Weighted cluster bounds for the Kondo lattice model on the triangular lattice at n = 1

Spin-½ electrons move on an infinite two-dimensional lattice. Each site i also has a localized spin ½, labelled i′. The bond vectors, in the lattice basis, are (1,0), (0,1), (1,1). Each site has six bonds.

  H = −Σ_bonds t T_ij + Σ_sites J_K S_i·S_i′,

with T_ij = Σ_σ (c†_iσ c_jσ + h.c.), n_i = n_i↑ + n_i↓ and S_i the spin at i. Here t = 1 and J_K = 0.5. There is n = 1 electron per site, and e is the ground-state energy per site. How well do clusters of 2 to 5 sites, and stars, bound e from below?

Bounds are rounded outwards (lower ones down, upper ones up), and levels are rounded down unless marked “about”. Unless stated otherwise, gaps and percentages come from the printed numbers.

Single bonds. Sharing each site's terms equally among its bonds writes H as a sum of two-site operators h.
  3 per cell: h = −T_12 + (1/12)(S_1·S_1′ + S_2·S_2′). With N = 0 to 4 electrons the lowest levels are 0, −1/48 − (1/24)√601 ≥ −1.0424, −2.0014, −1/48 − (1/24)√601 ≥ −1.0424 and 0.
A bond holds N = 2 on average, and that level lies on the levels' lower convex hull, so e ≥ 3 × [−2.0014] = −6.0042.

Stars. Give each site its own terms and half of each of its bonds. Its neighbours then enter through a single orbital 2, with hopping ½√(Σt²).
  Σt² = 6 × 1², so h = −√1.5 T_12 + 0.5 S_1·S_1′, with lowest levels 0, −0.1875 − 0.0625√393 ≥ −1.4266, −2.4602, −0.1875 − 0.0625√393 ≥ −1.4266 and 0 for N = 0 to 4.
So e ≥ −2.4602.

Upper bounds come from trial states. Uncorrelated sites, filled at random so as to minimize just the on-site terms, have energy −0.375. A Fermi sea among frozen local spins (a net spin of 0.03 per site) gives e ≤ −1.9797. Separate strips holding 11/15 of the bonds, in matrix-product states of bond dimension 50, give e ≤ −1.7057. A gap is the distance from a lower bound to −1.9797, relative to the energy −0.375 + 1.9797 = 1.6047 gained over the uncorrelated sites.

Anderson's clusters. Averaging a ground state over the lattice's symmetries keeps its energy and gives equivalent terms equal means. So if a cluster operator h has the same total coefficient, for each type of term, as one cell of H − μ Σ n_i, then e − μ = ⟨h⟩, which is at least the lowest level λ of h over all sectors of particle number and Sᶻ. Each bound has its own best μ, and a cluster's means refer to a mixture of the lowest states of h with the right density. The table gives the lower bound on e when each total is shared equally, and when the shares are optimized. Sites are named by position, so 10 is the site at (1,0).
row | sites | shape | bonds | largest sector | equal weights | optimized | gap | seconds
(a) | 00 01 11 | triangle | 3 | 56 | −3.1306 | −3.1306 | 72% | <0.1
(b) | 00 01 10 11 | two triangles | 5 | 346 | −3.0801 | −2.7620 | 49% | 0.3
(c) | 00 01 02 11 12 | three triangles | 7 | 2252 | −2.8891 | −2.7264 | 47% | 2
Optimized, (b) with 4 sites beats every equal-weight row. No row reaches the star bound.

Number the sites as listed, from 1. Row (b) has bonds 12 13 14 24 34. Its optimized weights, at μ = 1.11, round to
  h = −2.35(T_12 + T_13 + T_24 + T_34)/4 − 0.65 T_14 + 0.45(S_1·S_1′ + S_4·S_4′)/2 + 0.05(S_2·S_2′ + S_3·S_3′)/2 − 1.08(n_1 + n_4)/2 − 0.03(n_2 + n_3)/2.
With 0, 1, 2, … electrons the lowest levels are about 0.00, −2.00, −3.840, −3.868, −3.872, −3.873, −3.65, −2.97, −2.22. The proved minimum gives e ≥ −3.8734 + 1.11 = −2.7634. A separate certificate, not shown, has less rounded coefficients, and its own minimum over all particle numbers gives −2.7620.

Row (c) has bonds 12 14 23 24 25 35 45. In its certificate, at μ = 1.08, h is the sum over rows of the coefficient times the average of the operators.
operators | equal share | mean at equal shares (uncertified) | optimized coefficient, rounded
T_ij, total −3:
  T_12, T_23 | 2/7 | 1.05 | −0.61
  T_14, T_35 | 2/7 | 1.10 | −0.6
  T_24, T_25 | 2/7 | 0.74 | −1.2
  T_45 | 1/7 | 0.84 | −0.59
S_i·S_i′, total 0.5:
  S_1·S_1′, S_3·S_3′ | 2/5 | −0.09 | 0.16
  S_2·S_2′ | 1/5 | −0.03 | 0.12
  S_4·S_4′, S_5·S_5′ | 2/5 | −0.13 | 0.22
n_i, total −1.08:
  n_1, n_3 | 2/5 | 1.16 | 0.03
  n_2 | 1/5 | 0.72 | −0.56
  n_4, n_5 | 2/5 | 0.98 | −0.55
The levels are about 0.00, −1.77, −3.45, −3.66, −3.802, −3.806, −3.76, −3.50, −3.17, −2.71, −2.16. The proved minimum gives e ≥ −3.8064 + 1.08 = −2.7264. Equal weights let ⟨n_1⟩ exceed ⟨n_2⟩ by 0.44, and the optimum brings both to about 1.00.

Reweighting (c) gains 0.1627, or 18% of its gap at equal weights. By the unrounded bounds of separate runs, reweighting only n_i gives 31% of that gain, only T_ij gives 20% and only S_i·S_i′ gives 4%. Reweighting all but n_i gives 31%, all but T_ij gives 37% and all but S_i·S_i′ gives over 99%.

The gap 0.7467 of (c) splits among the terms of H by the difference of their uncertified means:
term | coefficient per site | mean in the bound | in the best trial state | part of the gap
T_ij | −3 | 0.8921 | 0.6577 | 0.703
S_i·S_i′ | 0.5 | −0.1002 | −0.0132 | 0.044

Result: −2.4602 ≤ e ≤ −1.9797, a gap of 30%. The lower bound comes from the stars, as worked above.